Bottom of the lowest band, from local energies, in a one-dimensional lattice with a centre of inversion

A particle in the infinite continuum has H = −∇² + V, where

V = −5 C₁ − 2 C₂ + 2.5 C₃ − 1.5 C₄
C₁ = cos x
C₂ = cos 3x
C₃ = cos 4x
C₄ = cos 5x

Here x is the position times the lattice's wave number b, and energies are in units of ħ²b²/2m. Bound the least energy E₀, which is measured from V's mean.

Bounds are rounded outwards (lower ones down, upper ones up). Percentages come from the printed numbers.

Term by term V ≥ −(5×1 + 2×1 + 2.5×1 + 1.5×1) = −11, and subdividing the cell proves V ≥ v = −6.01. To improve on E₀ ≥ −6.01, write H = (∇ + ∇S)†·(∇ + ∇S) + ε, with S real and periodic. Here ε = V + ∇²S − |∇S|² is the local energy of exp(−S). The first term is nonnegative and annihilates exp(−S), so min ε ≤ E₀ ≤ max ε (Barta).

Build S from C₁, C₂, C₃ and C₄. Each symmetrized wave C below has −∇²C = tC, so its coefficient in ∇Cᵢ·∇Cⱼ is that in CᵢCⱼ times (tᵢ + tⱼ − t)/2.

wave | t | size at most
C₁ | 1 | 1
C₂ | 9 | 1
C₃ | 16 | 1
C₄ | 25 | 1
C₅ = cos 2x | 4 | 1
C₆ = cos 6x | 36 | 1
C₇ = cos 7x | 49 | 1
C₈ = cos 8x | 64 | 1
C₉ = cos 9x | 81 | 1
C₁₀ = cos 10x | 100 | 1

C₁² = 1/2 + (1/2) C₅, so |∇C₁|² = 1/2 − (1/2) C₅
C₁C₂ = (1/2) C₅ + (1/2) C₃, so ∇C₁·∇C₂ = (3/2) C₅ − (3/2) C₃
C₁C₃ = (1/2) C₂ + (1/2) C₄, so ∇C₁·∇C₃ = 2 C₂ − 2 C₄
C₁C₄ = (1/2) C₃ + (1/2) C₆, so ∇C₁·∇C₄ = (5/2) C₃ − (5/2) C₆
C₂² = 1/2 + (1/2) C₆, so |∇C₂|² = 9/2 − (9/2) C₆
C₂C₃ = (1/2) C₁ + (1/2) C₇, so ∇C₂·∇C₃ = 6 C₁ − 6 C₇
C₂C₄ = (1/2) C₅ + (1/2) C₈, so ∇C₂·∇C₄ = (15/2) C₅ − (15/2) C₈
C₃² = 1/2 + (1/2) C₈, so |∇C₃|² = 8 − 8 C₈
C₃C₄ = (1/2) C₁ + (1/2) C₉, so ∇C₃·∇C₄ = 10 C₁ − 10 C₉
C₄² = 1/2 + (1/2) C₁₀, so |∇C₄|² = 25/2 − (25/2) C₁₀

For S = s₁C₁ + s₂C₂ + s₃C₃ + s₄C₄, ε has mean −0.5 s₁² − 4.5 s₂² − 8 s₃² − 12.5 s₄², and its terms include C₁ times −5 − s₁ − 12 s₂s₃ − 20 s₃s₄, C₂ times −2 − 9 s₂ − 4 s₁s₃, C₃ times 2.5 − 16 s₃ + 3 s₁s₂ − 5 s₁s₄ and C₄ times −1.5 − 25 s₄ + 4 s₁s₃.

The coefficients −5, −2/9, 0.15625 and −0.06 would make ∇²S cancel V. Tuned for a term-by-term estimate, S = −1.2 C₁ − 0.14 C₂ + 0.15 C₃ − 0.09 C₄ gives
ε = −1.08945 − 3.278 C₁ − 0.02 C₂ + 0.064 C₃ + 0.03 C₄ + 0.027 C₅ + 0.6282 C₆ − 0.252 C₇ + 0.369 C₈ − 0.27 C₉ + 0.10125 C₁₀.
The waves add up to at most 5.040 in size, so E₀ ≥ −6.13, which is no better than v.

Tuned for the true minimum, S = −2 C₁ + 0.01 C₂ + 0.03 C₃ − 0.03 C₄ gives
ε = −2.0189 − 2.9856 C₁ − 1.85 C₂ + 1.66 C₃ − 0.99 C₄ + 2.0645 C₅ + 0.30045 C₆ + 0.0036 C₇ + 0.0027 C₈ − 0.018 C₉ + 0.01125 C₁₀.
Subdivision proves −3.857 ≤ ε ≤ 7.9 everywhere.

Since min ε is concave in S, it can be maximized numerically, and then proved by subdivision. The listed waves join S in order of their terms' sizes in the last ε above. The shortfall is measured from the upper end of −3.805898 ≤ E₀ ≤ −3.805897, which Ritz's method and a Schur complement give in 55 fully symmetric functions (the ground state is positive, so it has that symmetry).

waves in S | rounded coefficients of C₁, C₂, C₃, C₄ | E₀ ≥ | relative shortfall | time
C₁, C₂, C₃ and C₄ | −2.0, 0.01, 0.03, −0.03 | −3.830 | 0.63% | 26 ms
+ C₅, C₆ | −2.2, −0.003, 0.05, −0.04 | −3.8103 | 0.12% | 30 ms
+ C₇, C₈, C₉, C₁₀ | −2.4, −0.09, 0.10, −0.07 | −3.80609 | 0.0051% | 72 ms

The dual of the first row minimizes the energy over densities subject only to the uncertainty relation ⟨−∇²⟩ ≥ (1/4) ⟨C₁⟩²/⟨1/2 − (1/2) C₅⟩ and those for other mixtures of C₁, C₂, C₃ and C₄. These means are uncertified:

mean of | relaxed density | ground state
C₁ | 0.85 | 0.87
C₂ | 0.30 | 0.29
C₃ | 0.12 | 0.12
C₄ | 0.072 | 0.045
−∇² | 0.85 | 0.88

Second-order perturbation theory gives −5²×(1/2)/1 − 2²×(1/2)/9 − 2.5²×(1/2)/16 − 1.5²×(1/2)/25 ≈ −12.96, which is provably too low, by about 241% of |E₀|.